Casimir bounds for spins 1/2 and 2 on a tetrahedron with a dangling site

Sites 1, 2, 3, 4 have spin s = 1/2; site 5 has spin s = 2. H = Σ J Sᵢ·Sⱼ over 7 bonds:
J = 3 on 4–5
J = 2 on 1–4, 2–4, 3–4
J = 1 on 1–2, 1–3, 2–3
Bound E₀, the lowest of its 80 energies, by splitting H into solvable pieces.

Bounds are rounded outwards (lower ones down, upper ones up). Gaps, the slack and its shares come from the printed numbers.

If H is a sum of pieces, E₀ is at least the sum of their lowest eigenvalues. S(A) sums the spins on the sites A, so S(A)² = Σ s(s+1) + 2Σ Sᵢ·Sⱼ. Two such spins of sizes a and b, coupled to c (written a ⊗ b → c), have S(A)·S(B) = [c(c+1) − a(a+1) − b(b+1)]/2. Images are under the 6 symmetries generated by (2 3) and (1 2).

Minimizing each bond, E₀ ≥ −3×(1/2)×(1/2 + 1) − 3×2×(1/2)×(1/2 + 1) − 3×(1/2)×(2 + 1) = −11.25. That would need S₄·S(1,2,3,5) = −3×0.75 − 1.5 = −3.75, below its minimum −2.25.

A star is a site with some of its neighbours. A linear program shares the couplings among stars:
  S₄·S(1,2,5) ≥ −(1/2)×(3 + 1) = −2; likewise S₄·S(1,3,5) and S₄·S(2,3,5)
  0.5 S₁·S(2,3) ≥ −0.5×(1/2)×(1 + 1) = −0.5; likewise S₂·S(1,3) and S₃·S(1,2)
Pairs in several pieces get their full J: 2×0.5 = 1 on 1–2; 2×1 = 2 on 1–4; 3×1 = 3 on 4–5 (and pairs equivalent by symmetry). So E₀ ≥ −3×2 − 3×0.5 = −7.5. No weights do better: ⟨Sᵢ·Sⱼ⟩ = −0.5 on 1–2, 1–3, 2–3; −0.25 on 1–4, 2–4, 3–4; −1.5 on 4–5 obeys all such inequalities at this energy. But it makes S(1,2,3)² = 2.25 + 2×(−3×0.5) = −0.75, below its minimum 0.75.

Adding triangles and tetrahedra:
  0.5 S(1,2,3,4)² ≥ 0
  S₄·S(1,5) ≥ −(1/2)×(5/2 + 1) = −1.75; likewise S₄·S(2,5) and S₄·S(3,5)
Pairs in several pieces get their full J: 2×1 = 2 on 1–4; 3×1 = 3 on 4–5 (and pairs equivalent by symmetry). Subtract the squares' s(s+1) terms, 2×0.75 = 1.5. So E₀ ≥ −3×1.75 − 1.5 = −6.75. Bicliques such as S(1,2)·S(3,4) gain nothing.

S(A)², S(B)² and S(A)·S(B) commute, so mixed pieces are solvable too, bonded or not:
  2.4 S₄·S(1,2,3,5) + 0.2 S(1,2,3,5)² is least at 1/2 ⊗ 5/2 → 2: 2.4×(−1.75) + 0.2×8.75 = −2.45
  −0.4 S(4,5)·S(1,2,3) + 0.3 S(4,5)² + 0.3 S(1,2,3)² is least at 3/2 ⊗ 1/2 → 2: −0.4×0.75 + 0.3×3.75 + 0.3×0.75 = 1.05
Pairs in several pieces get their full J: 0.6 + 0.4 = 1 on 1–2; 2.4 − 0.4 = 2 on 1–4; 0.4 − 0.4 = 0 on 1–5; 2.4 + 0.6 = 3 on 4–5. Subtract the squares' s(s+1) terms, 1.8×0.75 + 0.5×6 = 4.35. So E₀ ≥ −2.45 + 1.05 − 4.35 = −5.75.

Any state's mean energy bounds E₀ from above. A collinear state with 4 down frustrates 1–2, 1–3, 2–3 and gives −3 − 3×0.5 + 3×0.25 = −3.75. In a coupled state Sᵢ acts as gᵢS(A) (projection theorem), with g = 1 at first. Joining A to B adds the energy K times the product S(A)·S(B), where K = Σ J gᵢgⱼ over the bonds between them:
  Align S(2,5) to 5/2: g = 1/5 for s = 1/2 and 4/5 for s = 2.
  S₁ with S₃, 1/2 ⊗ 1/2 → 0: product (0 − 0.75 − 0.75)/2 = −0.75, K = 1, energy −0.75.
  S(2,5) with S₄, 5/2 ⊗ 1/2 → 2: product (6 − 8.75 − 0.75)/2 = −1.75, K = 2×(1/5) + 3×(4/5) = 2.8, energy −4.9.
So E₀ ≤ −0.75 − 4.9 = −5.65, with S = 2 carried by S(2,4,5).

method | certified E₀ | relative gap to −5.68272
7 bonds | ≥ −11.2500 | 98.0%
+ 23 stars | ≥ −7.5000 | 32%
+ 5 triangles and tetrahedra | ≥ −6.7500 | 19%
+ 3 bicliques | ≥ −6.7500 | 19%
2 pieces as above | ≥ −5.7500 | 1.2%
SDP, ⟨O†O⟩ ≥ 0 for O linear in the spins (4 moments, <0.1 s) | ≥ −8.9890 | 58%
SDP, O quadratic (10 moments, <0.1 s) | ≥ −5.68291 | 0.0033%
collinear | ≤ −3.7500 | 34%
coupled | ≤ −5.6500 | 0.58%
diagonalization (blocks ≤ 6, <0.1 s) | −5.68273 to −5.68272 | 0

Uncertified ⟨Sᵢ·Sⱼ⟩, averaged over images, in one of the degenerate ground states (coupled state in brackets): −0.25 (−0.25) on 1–2, −0.09 (−0.12) on 1–4, −1.45 (−1.40) on 4–5. The last split's slack, −5.68272 + 5.75 = 0.06728, divides among its pieces by how far their means in that state (from unrounded correlations) exceed their minima:
piece | mean | minimum | share with images
−0.4 S(4,5)·S(1,2,3) + 0.3 S(4,5)² + 0.3 S(1,2,3)² | 1.095 | 1.05 | 67%
2.4 S₄·S(1,2,3,5) + 0.2 S(1,2,3,5)² | −2.4278 | −2.45 | 33%

Diagonalization finds S = 2 for the ground state. It puts other total spins, led by 3, above −5.0894, so at least 0.59332 higher.